13 repelling beads joined by 20 springs

Classical beads a to m move in three dimensions. Each of the springs ab, al, am, bc, bi, cd, ck, de, dm, ef, el, fg, fj, gh, gm, hi, hl, ij, jk, kl has the energy r²/2, and each of the 78 pairs of beads adds 1/r, r being their distance. Springs can cross. Enclose the lowest energy E₀.

Bounds are rounded outwards (lower ones down, upper ones up), the best c down, and energies in other dimensions up. Unless stated otherwise, gaps come from the printed bounds.

For any w > 0, 1/r ≥ m(w) − wr²/2 with m = (3/2)w^(1/3), and equality at w = 1/r³. Giving each pair a weight w leaves Σ m(w) plus a quadratic form in the positions, with the matrix Ω = L − L(w), where L is the springs' graph Laplacian and L(w) that of the weights. So Ω ⪰ 0 proves E₀ ≥ Σ m(w).

Equal weights. The degrees are 3, 3, 3, 3, 3, 3, 3, 3, 3, 3, 3, 4, 3, and det(λ − L) = λ(λ − 3)(λ − 5)(λ² − 6λ + 7)(λ² − 8λ + 13)(λ³ − 9λ² + 23λ − 17)². Its lowest nonzero root, 1.3249, must cover the eigenvalue 13w of L(w), so w = 0.1019 (rounded down) and E₀ ≥ 54.64.

Paths. There are 20, 42, 16 pairs at graph distances D = 1, 2, 3. Try w = c/D³. By Cauchy–Schwarz a pair's r² is at most D times the sum of r² along a shortest path, so it loads each spring there by c/D², shared equally among such paths. The loads, divided by c, are
al el hl kl: 1 + 5/4 + 2/9 = 2.4722
bi cd fj gm: 1 + 4/4 + 4/9 = 2.4444
ab am bc ck de dm ef fg gh hi ij jk: 1 + 4/4 + 2/9 = 2.2222
Loads up to 1 keep Ω ⪰ 0, so c ≈ 0.4045. The unrounded c gives m ≈ 1.10933, 0.55467, 0.36978 and E₀ ≥ 51.39. Testing Ω directly allows c = 0.5711, for 57.66.

Free weights. E is convex in the Gram matrix of the beads, so its minimum in 12 dimensions is easy to find, and its unrounded distances give the best w, here rounded down.
pairs | D | r | w | m | r in 3D
ab am ck de ef gh hi jk | 1 | 1.350 | 0.406 | 1.1107 | 1.33
al el hl kl | 1 | 1.437 | 0.337 | 1.0438 | 1.39
bc dm fg ij | 1 | 1.405 | 0.36 | 1.0671 | 1.45
bi cd fj gm | 1 | 1.516 | 0.286 | 0.9883 | 1.57
ac ad bk eg em fh hj ik | 2 | 1.854 | 0.156 | 0.8075 | 1.83
ae ak eh hk | 2 | 2.333 | 0.0787 | 0.6428 | 2.41
ag ai bh ce dk ej fk hm | 2 | 2.177 | 0.0969 | 0.6890 | 2.20
ah ek | 2 | 1.923 | 0.14 | 0.7789 | 1.95
bd bj ci cm dg fi fm gj | 2 | 2.354 | 0.0766 | 0.6370 | 2.47
bl cl dl fl gl il jl lm | 2 | 1.857 | 0.156 | 0.8075 | 1.62
bm cj df gi | 2 | 2.352 | 0.0768 | 0.6376 | 2.53
af aj be ch dh ei gk km | 3 | 2.821 | 0.0445 | 0.5316 | 2.88
bf cg di jm | 3 | 3.018 | 0.0363 | 0.4967 | 3.17
bg cf dj im | 3 | 2.798 | 0.0456 | 0.5359 | 2.98
Ω has the diagonal 0.959, 1.183, 1.183, 1.183, 0.959, 1.183, 1.183, 0.959, 1.183, 1.183, 0.959, 1.404, 1.183, and exact elimination finds only the positive pivots 0.959, 0.815, 0.795, 0.631, 0.500, 0.597, 0.681, 0.328, 0.01, 0.008, 0.007, 0.003. So E₀ ≥ 59.87. Weights of 14 digits (0.01 s) give 59.90, and with the best of 150 descents in 3D,
59.90 ≤ E₀ ≤ 60.09.

Relative to the upper bound, the gap is 9.1% with equal weights, 14% with paths, 4.0% with the best c and 0.32% with free weights. The relaxed optimum spans 4 dimensions (numerically), with Σx² = 9.68, 9.68, 6.85, 1.49 along its principal axes. The trial has Σx² = 10.8, 10.8, 7.18. Of the gap, from unrounded values, 2.7% is the quadratic form Ω, and the tangents lose 97.3%, led by the rows of bl (62.9%), bm (7.7%) and bd (6.1%). The best energies found in 1D (87.55) and in 2D (64.18) obey the same bound.